Boundary terms in a cluster bound for the attractive Hubbard model on the square tube at n = 5/8

Spin-½ electrons move on an infinite one-dimensional lattice with sites A, B, C and D in each cell. Each cell's bonds, with the far end's cell offset in brackets, are of two types:
  α (legs): A–A(1), B–B(1), C–C(1), D–D(1), with t = 1
  β (rungs): A–B, A–D, B–C, C–D, with t = 0.5
Each site has four bonds.

  H = −Σ_bonds t T_ij + Σ_sites U d_i,

with T_ij = Σ_σ (c†_iσ c_jσ + h.c.), n_i = n_i↑ + n_i↓ and d_i = n_i↑ n_i↓. Here U = −4. There are n = 5/8 electrons per site, or 5/2 per cell, and e is the ground-state energy per site.

Take the cluster A0 B0 A1 B1 A2, with sites numbered 1 to 5 in that order. Sites are named by position, so B1 is site B of cell 1. Which equalities between the means of equivalent operators raise its lower bound on e most, once the weights of H's own terms are optimized?

Bounds are rounded outwards (lower ones down, upper ones up). Gaps and percentages come from the printed numbers.

Averaging a ground state over the lattice's symmetries keeps its energy and gives equivalent terms equal means. All sites are equivalent. So if a cluster operator h has the same total coefficient, for each type of term, as one cell of H − μ Σ n_i, then 4e − 2.5μ = ⟨h⟩, which is at least the lowest level λ of h over all sectors of particle number and Sᶻ. Each bound has its own best μ, and a cluster's means refer to a mixture of the lowest states of h with the right density. The cluster has the bonds α 13 24 35, β 12 34. Equal weights give
  h = −(4/3)(T_13 + T_24 + T_35) − (T_12 + T_34) − 3.2(d_1 + d_2 + d_3 + d_4 + d_5) − μ[0.8(n_1 + n_2 + n_3 + n_4 + n_5)],
and e ≥ −2.1652 at μ ≈ −2.69. The largest sector has 100 states. Some of the means that should agree are (uncertified)
  d_1 0.082, d_2 0.278, d_3 0.340, d_4 0.141, d_5 0.155;
  T_13 0.960, T_24 1.043, T_35 1.128;
  n_1 0.368, n_2 0.775, n_3 0.993, n_4 0.499, n_5 0.490.
The optimized weights, at μ = −2.55, round to
  h = −1.88 T_13 − 0.58 T_24 − 1.54 T_35 − 0.74 T_12 − 1.26 T_34 − 3.5 d_1 − 0.84 d_2 − 9.99 d_3 − 1.38 d_4 − 0.29 d_5 + 2.02 n_1 + 0.64 n_2 + 6.16 n_3 + 0.77 n_4 + 0.61 n_5.
With 0, 1, 2, … electrons the lowest levels are about 0.00, −0.51, −1.903, −1.74, −1.903, −1.55, −1.65, −0.84, −0.40, 3.08, 4.40. The proved minimum gives e ≥ [−1.9035 − 2.55 × 2.5]/4 ≥ −2.0697. A separate certificate, not shown, has less rounded coefficients, and its own minimum over all particle numbers gives −2.0696.

Upper bounds come from trial states. Uncorrelated sites, filled at random so as to minimize just the on-site terms, have energy −1.25. A BCS state (on-site pair amplitudes up to 0.36) gives e ≤ −1.6858. Matrix-product states of bond dimension 16, 40 and 100 give e ≤ −1.5903, −1.6762 and −1.7318. A gap is the distance from a lower bound to −1.7318, relative to the energy −1.25 + 1.7318 = 0.4818 gained over the uncorrelated sites.

If operators F and G are equivalent in the lattice, a multiple of F − G may be added to h, and the best one forces ⟨F⟩ = ⟨G⟩. We write P_ij = c†_i↑ c†_i↓ c_j↓ c_j↑ + h.c., Y_ij = Σ_σ (c†_iσ c_jσ + h.c.)(n_i,−σ − n_j,−σ)² and R_kij = c†_k↑ c†_k↓ (c_i↓ c_j↑ + c_j↓ c_i↑) + h.c. For the five types of operator whose means disagree most, among simple ones on up to three orbitals, imposing just the most violated relation gives
  n_5 T_14 − n_1 T_45, with mean 0.458: e ≥ −2.0585;
  n_2 T_14 − n_3 T_45, with mean 0.447: e ≥ −2.0515;
  T_14 − T_45, with mean 0.436: e ≥ −2.0573;
  Y_14 − Y_23, with mean 0.253: e ≥ −2.0611;
  R_345 − R_214, with mean 0.239: e ≥ −2.0569.
Each step below makes such trials and keeps the best, reoptimizing all coefficients. An arrow is a translation, and ~ another symmetry.
step | F | G | their sites | ⟨F⟩, ⟨G⟩ before | both after | lower bound | its rise as a share of the starting gap
1 | n_2 T_14 | n_3 T_45 | B0 A0 B1 ~ A1 B1 A2 | 0.312, −0.135 | 0.016 | −2.0515 | 5.4%
2 | R_145 | R_514 | A0 B1 A2 ~ A2 A0 B1 | 0.152, −0.016 | 0.094 | −2.0437 | 2.3%
3 | n_2 n_4 | n_1 n_3 | B0 B1 ~ A0 A1 | 0.309, 0.189 | 0.226 | −2.0388 | 1.5%
4 | P_14 | P_45 | A0 B1 ~ B1 A2 | 0.206, 0.082 | 0.182 | −2.0344 | 1.3%
5 | R_314 | R_214 | A1 A0 B1 ~ B0 A0 B1 | 0.216, 0.117 | 0.198 | −2.0319 | 0.7%
6 | n_1 T_24 | n_4 T_35 | A0 B0 B1 ~ B1 A1 A2 | 0.539, 0.392 | 0.454 | −2.0287 | 0.9%
7 | n_1 n_4 | n_4 n_5 | A0 B1 ~ B1 A2 | 0.444, 0.351 | 0.428 | −2.0271 | 0.5%
8 | R_314 | R_423 | A1 A0 B1 ~ B1 B0 A1 | 0.205, 0.133 | 0.164 | −2.0239 | 0.9%
9 | n_1 n_2 | n_3 n_4 | A0 B0 → A1 B1 | 0.388, 0.267 | 0.302 | −2.0211 | 0.8%

Optimizing the weights of H's terms imposes 11 relations and gives −2.0696. Whole families, with S_i the spin at i, X_ij = Σ_σ (c†_iσ c_jσ + h.c.) n_i,−σ and S_ij = ½ c†_i σ c_j + h.c. (σ being the Pauli matrices), add to that:
family | more relations | lower bound | share of that gap closed
+ R_kij | 17 | −2.0308 | 11%
+ S_k·S_ij | 17 | −2.0444 | 7.5%
+ Y_ij | 5 | −2.0451 | 7.3%
+ S_i·S_j | 5 | −2.0469 | 6.7%
+ n_k T_ij | 17 | −2.0477 | 6.5%
+ X_ij | 15 | −2.0493 | 6.0%
+ d_k T_ij | 17 | −2.0503 | 5.7%
+ n_k S_i·S_j | 17 | −2.0538 | 4.7%
+ P_ij | 5 | −2.0558 | 4.1%
+ T_ij | 2 | −2.0567 | 3.8%
+ d_k S_i·S_j | 17 | −2.0598 | 2.9%
+ n_i d_j | 15 | −2.0617 | 2.3%
+ n_i n_j | 5 | −2.0657 | 1.2%
+ n_k n_i n_j | 5 | −2.0669 | 0.8%
+ d_i d_j | 5 | −2.0690 | 0.2%
+ the families on up to two orbitals together | 57 | −2.0123 | 17%
The first eight families' largest mismatches at the optimized weights are R_345 0.286 against R_214 0.047; S_5·S_34 −0.029 against S_4·S_12 −0.087; Y_14 0.393 against Y_23 0.140; S_2·S_3 −0.010 against S_1·S_4 −0.036; n_5 T_14 0.473 against n_1 T_45 0.015; X_14 0.191 against X_23 0.047; d_5 T_14 0.157 against d_1 T_45 −0.001; n_1 S_4·S_5 0.001 against n_5 S_1·S_4 −0.020.
The last row took 1 s from a warm start, and the nine chosen relations reach 85% of its gain over their starting point.

The gap 0.2805 of the best bound splits among the terms of H by the difference of their uncertified means:
term | coefficient per site | mean in the bound | in the best trial state | part of the gap
d_i | −4 | 0.1959 | 0.2343 | −0.1536
T_ij on α bonds | −1 | 0.9121 | 0.6175 | 0.2946
T_ij on β bonds | −0.5 | 0.6329 | 0.3541 | 0.1394
These approximate parts add up to 0.2804.

Result: −2.0123 ≤ e ≤ −1.7318, a gap of 58%. The lower bound comes from adding the families on up to two orbitals together, by a separate certificate that is not shown. The best mean-field energy found, −1.6858, is too high by 0.0460 to 0.3265.